Two-mode Dicke model of 10 + 4 qubits with a diamagnetic term

Qubits with Pauli matrices X, Y, Z form groups of N = 10 and 4, and Σₛ sums over group s. They couple to two untruncated modes through q = a + a†, q′ = b + b† and yₛ = ΣₛXᵢ/√Nₛ. In units of a's quantum,
H = a†a + b†b + 0.125Σ₁Zᵢ + 2Σ₂Zᵢ + 0.1q² + 0.25qy₁ + 0.5qy₂ − 0.2q′y₁ + 0.5q′y₂.
Enclose the ground energy E over all spin sectors, and ⟨q²⟩.

Bounds are rounded outwards (lower ones down, upper ones up), and product states' energies are rounded up. Gaps come from the printed numbers.

With |A|² = A†A, a†a = |a − a†|²/4 + q²/4 − 1/2, so the commuting coordinates x = (q, q′, y₁, y₂) have the potential xᵀKx/4, with K = [1.4, 0, 0.5, 1; 0, 1, −0.4, 1; 0.5, −0.4, 0, 0; 1, 1, 0, 0]. The qubits' splittings are Δ = 0.25, 4. If each group were an oscillator (Holstein–Primakoff), the squared frequencies would be the eigenvalues of diag(1, 1, 0.25, 4)(K + diag(0, 0, 0.25, 4)), so z⁴ − 18.4625z³ + 32.8475z² − 13.029z − 0.286 = 0 and z ≈ −0.0208, 0.619, 1.34, 16.5. A negative root means that ⟨X⟩ = 0 is unstable at large N, so there is no estimate. A product state with ⟨X⟩ = 0.676, −0.02, and each mode in its best Gaussian state, gives E ≤ −9.217. Ritz's method on 19305 permutation-symmetric states about ⟨X⟩ = 0 gives E ≤ −9.392, a gain of C ≈ 0.175.

From below, subtract |A|²/4 for one operator A on each mode and each qubit, as if the ground state were a Gaussian in x.
For a: A = (a − a†) + 1.101q − 0.071q′ + 0.402y₁ + 0.202y₂. Its commutator leaves (1.101 − 1)/2 = 0.0505.
For b: A = (b − b†) − 0.071q + 0.896q′ − 0.382y₁ + 0.21y₂. Its commutator leaves (0.896 − 1)/2 = −0.052.
For a qubit of group 1: A = −icY + 0.59(X − y₁/√10) + (0.151q − 0.143q′ + 0.196y₁)/√10. Its own X has the weight 0.59 + (0.196 − 0.59)/10 = 0.5506, so c = 0.25/0.5506 ≈ 0.45405 makes the commutator supply 0.125Z. In the sum over the group, Σ(X − y/√N)² = N − y² and its cross terms cancel, so the group costs 10(c² + 0.59²)/4 ≤ 1.386.
For a qubit of group 2: A = −icY + 2.019(X − y₂/√4) + (0.396q + 0.413q′ + 1.996y₂)/√4. Its own X has the weight 2.019 + (1.996 − 2.019)/4 = 2.01325, so c = 4/2.01325 ≈ 1.9868, and the cost is 4(c² + 2.019²)/4 ≤ 8.024.
Let W's rows be the linear forms in x that end each A. What is left of K is
K + diag(0, 0, 0.59², 2.019²) − WᵀW = [0.003141, −0.000168, 0.00068, 0.002092; −0.000168, 0.001125, −0.001158, 0.001834; 0.00068, −0.001158, 0.002156, −0.000984; 0.002092, 0.001834, −0.000984, 0.007441].
That is positive semidefinite, with the nonzero pivots 0.0031, 0.0011, 8.8e-4, 0.0023, so E ≥ 0.0505 − 0.052 − 1.386 − 8.024 = −9.4115.

With more digits, and with parts of W left out:
restriction | lower bound | gap/C | time
no x in the modes' A (adiabatic) | −10.309 | 5.2 | 10 ms
W diagonal | −10.610 | 7.0 | 10 ms
no q or q′ in the qubits' A | −9.781 | 2.2 | 10 ms
no y in the modes' A | −9.763 | 2.1 | 10 ms
no restriction | −9.407 | 0.086 | 10 ms

Re-optimized squares give H + 0.05q² ≥ −9.343 and H − 0.05q² ≥ −9.49. Subtracting E ≤ −9.392 and dividing shows 0.98 ≤ ⟨q²⟩ ≤ 1.96 in the ground state, where a's vacuum has 1.

With one thing changed, and C taken afresh in each row:
change | product state's ⟨X⟩ | its energy | oscillator estimate | E | gap/C
mode–qubit couplings × 0.25 | 0, 0 | −9.1583920 | −9.1685230 | [−9.1685099, −9.1685061] | 3.8e-4
× 0.5 | 0, 0 | −9.158392 | −9.201101 | [−9.200799, −9.200728] | 0.0017
× 0.75 | 0, 0 | −9.15839 | −9.26787 | [−9.26407, −9.26329] | 0.0074
× 1.5 | 0.948, −0.35 | −10.085 | unstable | [−10.423, −10.356] | 0.25
× 2 | 0.985, −0.83 | −13.038 | unstable | [−13.378, −13.128] | 2.8
each N × 4 | 0.676, −0.02 | −37.143 | unstable | [−37.335, −37.294] | 0.27
each N × 20 | 0.676, −0.02 | −186.085 | unstable | [−186.276, −186.234] | 0.28